Bound states of a waveguide dead end with one lead

· A · B ·
· C D E F
· · G · ·
H I J K L
M · N · ↓

A to N are unit squares. The arrow continues its row or column to infinity. With hard walls, bound the eigenvalues λₙ of −∇² below the continuum.

Bounds are rounded outwards (lower ones down, upper ones up). Gaps and binding energies come from the printed numbers.

The lead is 1 wide, so the continuum's edge is π² = 9.869604. Hersch's method gives each shared border its own number p, and adds p∫ψ² over that border to the energy on one side and −p∫ψ² on the other, which changes nothing in total. Each piece then separates into intervals with these Robin coefficients at their ends (∞ at walls), and λ₁ is at least the lowest piece's level. The table gives each interval's two coefficients and its ground state, with rounded constants and coordinates measured within the piece, and adds up the exact levels, each rounded down.

piece | x ends: ground state | y ends: ground state | level ≥
A | (∞, ∞): sin(πx) | (−2.1, ∞): sinh(2.03(1−y)) | 9.86 − 4.12 = 5.74
B | (∞, ∞): sin(πx) | (−2.1, ∞): sinh(2.03(1−y)) | 9.86 − 4.12 = 5.74
C | (∞, −0.8): sin(0.759x) | (∞, 2.1): sin(2.31y) | 0.57 + 5.33 = 5.90
D | (0.8, 0.4): cos(1.03x − 0.66) | (1.5, ∞): sin(2.17(1−y)) | 1.06 + 4.72 = 5.78
E | (−0.4, 2.1): sin(0.736(1−x) + 0.34) | (∞, 2.1): sin(2.31y) | 0.54 + 5.33 = 5.87
F | (−2.1, ∞): sinh(2.03(1−x)) | (∞, ∞): sin(πy) | −4.12 + 9.86 = 5.74
G | (∞, ∞): sin(πx) | (−1.6, −1.5): cosh(2.02(1−y) − 0.95) | 9.86 − 4.10 = 5.76
H | (∞, −0.8): sin(0.759x) | (2.1, ∞): sin(2.31(1−y)) | 0.57 + 5.33 = 5.90
I | (0.8, −2): cosh(2.03x + 0.42) | (∞, ∞): sin(πy) | −4.13 + 9.86 = 5.73
J | (2, 2): cos(1.72x − 0.86) | (2.1, 1.6): cos(1.67y − 0.90) | 2.96 + 2.77 = 5.73
K | (−2, 0.8): cosh(2.03(1−x) + 0.42) | (∞, ∞): sin(πy) | −4.13 + 9.86 = 5.73
L | (−0.8, ∞): sin(0.759(1−x)) | (2.02, ∞): sin(2.29(1−y)) | 0.57 + 5.25 = 5.82
M | (∞, ∞): sin(πx) | (∞, −2.1): sinh(2.03y) | 9.86 − 4.12 = 5.74
N | (∞, ∞): sin(πx) | (∞, −2.1): sinh(2.03y) | 9.86 − 4.12 = 5.74

The lead at L, with p = −2.02, has π² − 2.02² ≥ 5.78. So λ₁ ≥ 5.73.

Cutting off a lead 1.5 widths down with a Robin wall of coefficient κ leaves a tail that costs at least its threshold minus κ². So λₙ is at least the smaller of that and the cut region's n-th level, which finite elements bound by Lehmann–Goerisch. The same functions, with tails that decay at the rate κ, give upper bounds. Binding is the edge minus the upper bound.

n | κ | lower | upper | binding/edge | gap/binding
1 | 1.839 | 6.48616 | 6.48673 | 34.3% | 0.017%
2 | 1.625 | 7.22616 | 7.22637 | 26.8% | 0.0079%
3 | 0.9337 | 8.99720 | 8.99740 | 8.84% | 0.023%
4 | 0.771 | 9.27471 | 9.27488 | 6.03% | 0.029%
5 | 0.5288 | 9.58961 | 9.58982 | 2.83% | 0.075%

Neumann cuts at the arrows' tails leave level 6 at or above 11.23, so exactly five levels lie below the edge. The maps give the trial probabilities in percent (uncertified), with the sign of ψ, or ± where both signs matter.

n = 1, with under 1% in the lead (rounding makes the sum 99%):
 · <1  · <1  ·
 ·  1  3  1 <1
 ·  · 10  ·  ·
<1  8 62  8 <1
<1  ·  6  ·  ·

n = 2, with under 1% in the lead:
  ·  +1   ·  +5   ·
  ·  +9 +39 +31  +2
  ·   ·  +5   ·   ·
 <1  −1  −5  −1  <1
 <1   ·  −1   ·   ·

n = 3, with under 1% in the lead:
  ·  −5   · +10   ·
  · −23 −15 +35  +8
  ·   ·  −4   ·   ·
 <1  <1  <1  <1  <1
 <1   ·  <1   ·   ·

n = 4, with 30% in the lead:
  ·  <1   ·  <1   ·
  ·  <1  <1  <1  <1
  ·   ·  <1   ·   ·
 −6  −4  ±1 +15 +42
 −2   ·  <1   ·   ·

n = 5, with 6% in the lead (rounding makes the sum 99%):
  ·  <1   ·  <1   ·
  ·  <1  <1  <1  <1
  ·   ·  <1   ·   ·
+51 +18  −2  ±1  +5
+16   ·  <1   ·   ·